Ising square-lattice fragment of six spins with a mode that reaches three spins

With Pauli matrices X, Y, Z, and no cut-off on the quanta, whose energy is the unit,
H = h + a†a + gV(a + a†), g = 0.4,
h = 0.5(X₁ + X₂ + X₃ + X₄ + X₅ + X₆) + 0.5(Z₁Z₂ + Z₂Z₃ + Z₃Z₄ + Z₃Z₆ + Z₄Z₅ + Z₅Z₆),
V = Z₁ + Z₃ + Z₅.
Enclose the lowest energy E.

Bounds are rounded outwards (lower ones down, upper ones up). Gaps come from the printed numbers.

h has the lowest level −3.914. With |A|² = A†A, dropping |a + gV|² leaves h − 0.16V² ≥ −5.078, where
V² = 3 + 2(Z₁Z₃ + Z₁Z₅ + Z₃Z₅).
The bound ignores the commutators
C = [h, V] = −i(Y₁ + Y₃ + Y₅),
D = [V, C] = −2(X₁ + X₃ + X₅),
C†C = 3 + 2(Y₁Y₃ + Y₁Y₅ + Y₃Y₅).

Eigenstates have ⟨[H, Va]⟩ = ⟨(C − V)a − gV²⟩ = 0. Adding cg times this and its adjoint turns the square into |a + g(1 − c)V − gcC|², and leaves h − g²[(1 + c²)V² − c(1 − c)D + c²C†C]. Its lowest level, a lower bound on E for any c, is at least −5.069 at c = 0.03, −5.066 at 0.05, −5.064 at 0.1, −5.073 at 0.15 and −5.093 at 0.2 (near the best of eleven values tried, 10 ms in all). For c = 0.1 the operator is
h − 0.1616V² + 0.0144D − 0.0016C†C = −0.4896 + 0.4712(X₁ + X₃ + X₅) + 0.5(X₂ + X₄ + X₆) + 0.5(Z₁Z₂ + Z₂Z₃ + Z₃Z₄ + Z₃Z₆ + Z₄Z₅ + Z₅Z₆) − 0.0032(Y₁Y₃ + Y₁Y₅ + Y₃Y₅) − 0.3232(Z₁Z₃ + Z₁Z₅ + Z₃Z₅).

The adiabatic bound works with the coordinate q = (a + a†)/2 instead. The zero-point energy of an oscillator of frequency κ gives a†a ≥ (1 − κ²)q² − (1 − κ)/2, and what is left can be minimized at each q. The lowest level of h + 0.8qV is concave in q, so it lies above its chords, and its slope is at most 2.4 in size. At q = 0, ±0.2, …, ±1.4 it is at least −3.915, −4.243, −4.657, −5.09, −5.535, −5.988, −6.446, −6.908. With κ = 0.2 the worst piece is −3.698 − 2.29q + 0.96q² − 0.4, at q ≈ 1.193, so E ≥ −5.464. A finer and wider grid gives −5.464 at κ = 0.2, and a coherent state at q = 1.15 gives E ≤ −5.008.

Ritz gives −4.505 with 1 quantum, −4.794 with 2, −4.991 with 4 and −5.022294 with 8. From below, E ≥ x if every 64×64 pivot Fₙ = h + n − x − (n + 1)g²VFₙ₊₁⁻¹V is positive, where a completed square shows Fₙ ≥ n/2 for large n. With that and Ritz at 20 quanta, E is in [−5.0223752, −5.0223751] (80 ms). Relative to the shift from h's level (≈ 1.11) the gaps are 5.0% (square), 3.7% (commutator) and 40% (adiabatic).

uncertified means | h | V² | D | C†C
lowest level at c = 0 | −3.78 | 8.09 | 2.30 | 2.64
at c = 0.1 | −3.76 | 8.20 | 2.15 | 2.67
Ritz state, with ⟨a†a⟩ ≈ 1.3 | −3.71 | 8.38 | 1.82 | 2.97

As g varies, with the lower bounds on the left:
g | square | commutator (c) | adiabatic (κ) | E | coherent state
0.1 | −3.975 | −3.972 (0.15) | −4.113 (0.75) | [−3.965, −3.964] | −3.923
0.2 | −4.171 | −4.162 (0.15) | −4.434 (0.5) | [−4.137, −4.136] | −4.093
0.3 | −4.530 | −4.516 (0.1) | −4.869 (0.3) | [−4.478, −4.477] | −4.450
0.4 | −5.078 | −5.064 (0.1) | −5.464 (0.2) | [−5.023, −5.022] | −5.008
0.6 | −6.768 | −6.755 (0.05) | −7.202 (0.1) | [−6.725, −6.724] | −6.718
0.8 | −9.228 | −9.218 (0.03) | −9.684 (0.05) | [−9.197, −9.196] | −9.193